Bound states of a waveguide junction with three leads

· · · · A → ·
· · B · C · ·
· · D E F G ·
· · H · · I →
J K L · · · ·
· · ↓ · · · ·

A to L are unit squares. Each arrow continues its row or column to infinity. With hard walls, bound the eigenvalues λₙ of −∇² below the continuum.

Bounds are rounded outwards (lower ones down, upper ones up). Gaps and binding energies come from the printed numbers.

The leads are 1 wide, so the continuum's edge is π² = 9.869604. Cutting off the leads and separating these pieces, with Neumann conditions on all sides that aren't entirely wall, can only lower any level that lies below the edge:

piece | size | hard on | levels/π²
A | 1×1 | left, top | (1/2)² + (1/2)² = 1/2; too high: (1/2)² + (3/2)² = 5/2
B | 1×1 | left, right, top | too high: 1 + (1/2)² = 5/4
C, H | 1×1 | left, right | too high: 1 + 0 = 1
D | 1×1 | left | (1/2)² + 0 = 1/4; too high: (1/2)² + 1 = 5/4
E | 1×1 | bottom, top | too high: 0 + 1 = 1
F | 1×1 | bottom | 0 + (1/2)² = 1/4; too high: 1 + (1/2)² = 5/4
GI | 1×2 | bottom, top | 0 + (1/2)² = 1/4; too high: 0 + 1 = 1
JK | 2×1 | left, bottom, top | too high: (1/4)² + 1 = 17/16
L | 1×1 | right | (1/2)² + 0 = 1/4; too high: (1/2)² + 1 = 5/4

With five values below 1, at most five levels lie there. Hard walls around BDHL give 17/16, too high to show binding.

Cut each lead off. A hard wall at the cut raises the levels. A Robin wall with the coefficient κ = √(t − ε), where t is that lead's threshold, can only lower any level that lies below the energy ε. With ε at the edge, finite elements (Lehmann–Goerisch from below, Ritz from above) bracket the count:

lead kept, in widths | Robin levels ≥ | hard levels ≤ | count | time
0 | 7.010, 7.184, 8.029, 8.212, 9.048, 12.02 | 7.553, 8.135, 9.410, 10.77 | 3 to 5 | 0.3 s
1/2 | 7.404, 7.686, 8.202, 8.834, 9.368, 11.92 | 7.466, 7.954, 8.446, 9.607, 10.42 | 4 to 5 | 0.5 s
3/2 | 7.434, 7.818, 8.274, 9.052, 9.516, 10.67 | 7.439, 7.836, 8.294, 9.169, 9.747, 11.97 | 5 | 0.5 s

Putting ε at each level gives the lower bounds below, and trial tails that decay at the rate κ give the upper ones. Binding is the edge minus the upper bound.

n | κ | lower | upper | binding/edge | gap/binding
1 | 1.559 | 7.43664 | 7.43685 | 24.6% | 0.0086%
2 | 1.428 | 7.82709 | 7.82735 | 20.7% | 0.013%
3 | 1.258 | 8.28364 | 8.28414 | 16.1% | 0.032%
4 | 0.8745 | 9.10444 | 9.10460 | 7.75% | 0.021%
5 | 0.5231 | 9.59562 | 9.59583 | 2.77% | 0.077%

So exactly five levels lie below the edge. The maps give the trial probabilities in percent (uncertified), with the sign of ψ, or ± where both signs matter.

n = 1, with 2% in the leads:
 ·  ·  ·  ·  1  ·
 ·  ·  1  · 10  ·
 ·  ·  9 10 41 17
 ·  ·  2  ·  ·  6
<1 <1  1  ·  ·  ·

n = 2, with 7% in the leads:
  ·   ·   ·   ·  <1   ·
  ·   ·  +2   ·  −1   ·
  ·   · +15  +2  −5  −4
  ·   · +13   ·   ·  −2
 <1 +10 +39   ·   ·   ·

n = 3, with 6% in the leads:
  ·   ·   ·   ·  <1   ·
  ·   ·  +6   ·  <1   ·
  ·   · +38 +10  −2  −3
  ·   ·  ±4   ·   ·  −3
 <1  −7 −21   ·   ·   ·

n = 4, with 26% in the leads:
  ·   ·   ·   · +23   ·
  ·   ·  <1   · +14   ·
  ·   ·  −1  +1  +4  −9
  ·   ·  <1   ·   · −22
 <1  <1  <1   ·   ·   ·

n = 5, with 42% in the leads:
  ·   ·   ·   · +22   ·
  ·   ·  <1   ·  ±4   ·
  ·   ·  +2  −3 −12  ±2
  ·   ·  <1   ·   · +13
 <1  <1  <1   ·   ·   ·